A particle in a wavy disc with the harmonics 2 and 4

A hard wall follows (1.5ρ cos t, ρ sin t), with ρ = 1 − 0.1 cos 2t + 0.1 cos 4t. Bound the lowest eigenvalue λ of the continuum −∇² inside.

Bounds, including those on the sums u and v, are rounded outwards (lower ones down, upper ones up). Percentages come from the printed bounds.

The area is 1.515π, so Faber–Krahn gives λ ≥ 3.817. In polar coordinates, these two sums solve −∇²ψ = k²ψ exactly, for k = 1.97 and 2.04:

u = J₀(1.97r) + 0.17 J₂(1.97r) cos 2θ + 1.4 J₄(1.97r) cos 4θ + 9.7 J₆(1.97r) cos 6θ
v = J₀(2.04r) + 0.08 J₂(2.04r) cos 2θ + J₄(2.04r) cos 4θ + 6.5 J₆(2.04r) cos 6θ

Along the part of the wall that symmetry doesn't repeat, with each term rounded to three decimals and left out if that gives zero:

t | r, θ | u on the wall | v on the wall
0° | 1.500, 0.0° | −0.244 + 0.082 + 0.177 + 0.102 = 0.117 | −0.280 + 0.039 + 0.140 + 0.082 = −0.019
7.5° | 1.478, 5.0° | −0.229 + 0.081 + 0.158 + 0.081 = 0.091 | −0.265 + 0.038 + 0.126 + 0.066 = −0.035
15° | 1.418, 10.1° | −0.182 + 0.076 + 0.113 + 0.037 = 0.044 | −0.222 + 0.036 + 0.090 + 0.030 = −0.066
22.5° | 1.336, 15.4° | −0.112 + 0.068 + 0.058 − 0.002 = 0.012 | −0.154 + 0.032 + 0.046 − 0.002 = −0.078
30° | 1.253, 21.1° | −0.032 + 0.056 + 0.010 − 0.023 = 0.011 | −0.076 + 0.027 + 0.008 − 0.018 = −0.059
37.5° | 1.186, 27.1° | 0.036 + 0.042 − 0.026 − 0.027 = 0.025 | −0.008 + 0.020 − 0.021 − 0.022 = −0.031
45° | 1.147, 33.7° | 0.077 + 0.027 − 0.052 − 0.022 = 0.030 | 0.034 + 0.013 − 0.042 − 0.018 = −0.013
52.5° | 1.136, 41.0° | 0.089 + 0.010 − 0.068 − 0.009 = 0.022 | 0.046 + 0.005 − 0.055 − 0.007 = −0.011
60° | 1.146, 49.1° | 0.079 − 0.010 − 0.070 + 0.010 = 0.009 | 0.036 − 0.005 − 0.056 + 0.008 = −0.017
67.5° | 1.165, 58.1° | 0.059 − 0.031 − 0.047 + 0.025 = 0.006 | 0.015 − 0.015 − 0.038 + 0.020 = −0.018
75° | 1.183, 68.1° | 0.039 − 0.051 + 0.003 + 0.018 = 0.009 | −0.005 − 0.025 + 0.003 + 0.015 = −0.012
82.5° | 1.196, 78.8° | 0.026 − 0.067 + 0.060 − 0.011 = 0.008 | −0.018 − 0.032 + 0.048 − 0.009 = −0.011
90° | 1.200, 90.0° | 0.021 − 0.072 + 0.086 − 0.030 = 0.005 | −0.022 − 0.035 + 0.069 − 0.024 = −0.012

A fine grid with a bound on the second derivative proves u ≥ 0.0045 and v ≤ −0.010 on the whole wall. As v(0) = 1, a nodal domain of v lies inside, so λ ≤ 2.04² = 4.1616. If u were negative somewhere inside, that nodal domain would have the level 1.97², and so by Faber–Krahn an area of at least 1.490π. For r ≤ 0.2, |Jₘ(x)| ≤ (x/2)ᵐ/m! gives u ≥ J₀(0.394) − 0.004 > 0. The remaining area 1.475π is too small. So u is positive, and by Barta λ ≥ 1.97² = 3.8809. Linear programs for the coefficients, which must leave a margin for the gaps in the grid, give:

highest order | lower | upper | gap/upper | time
0 | 2.57 | 4.49 | 43% | 0.2 s
2 | 3.28 | 4.46 | 26% | 0.4 s
4 | 3.80 | 4.20 | 9.5% | 0.4 s
8 | 3.92 | 4.07 | 3.7% | 0.7 s
14 | 3.985 | 4.009 | 0.60% | 0.9 s
22 | 3.9929 | 4.0012 | 0.21% | 1.1 s
34 | 3.9943 | 3.9997 | 0.14% | 1.7 s

The best lower bound, 3.9943, beats Faber–Krahn by 4.6%.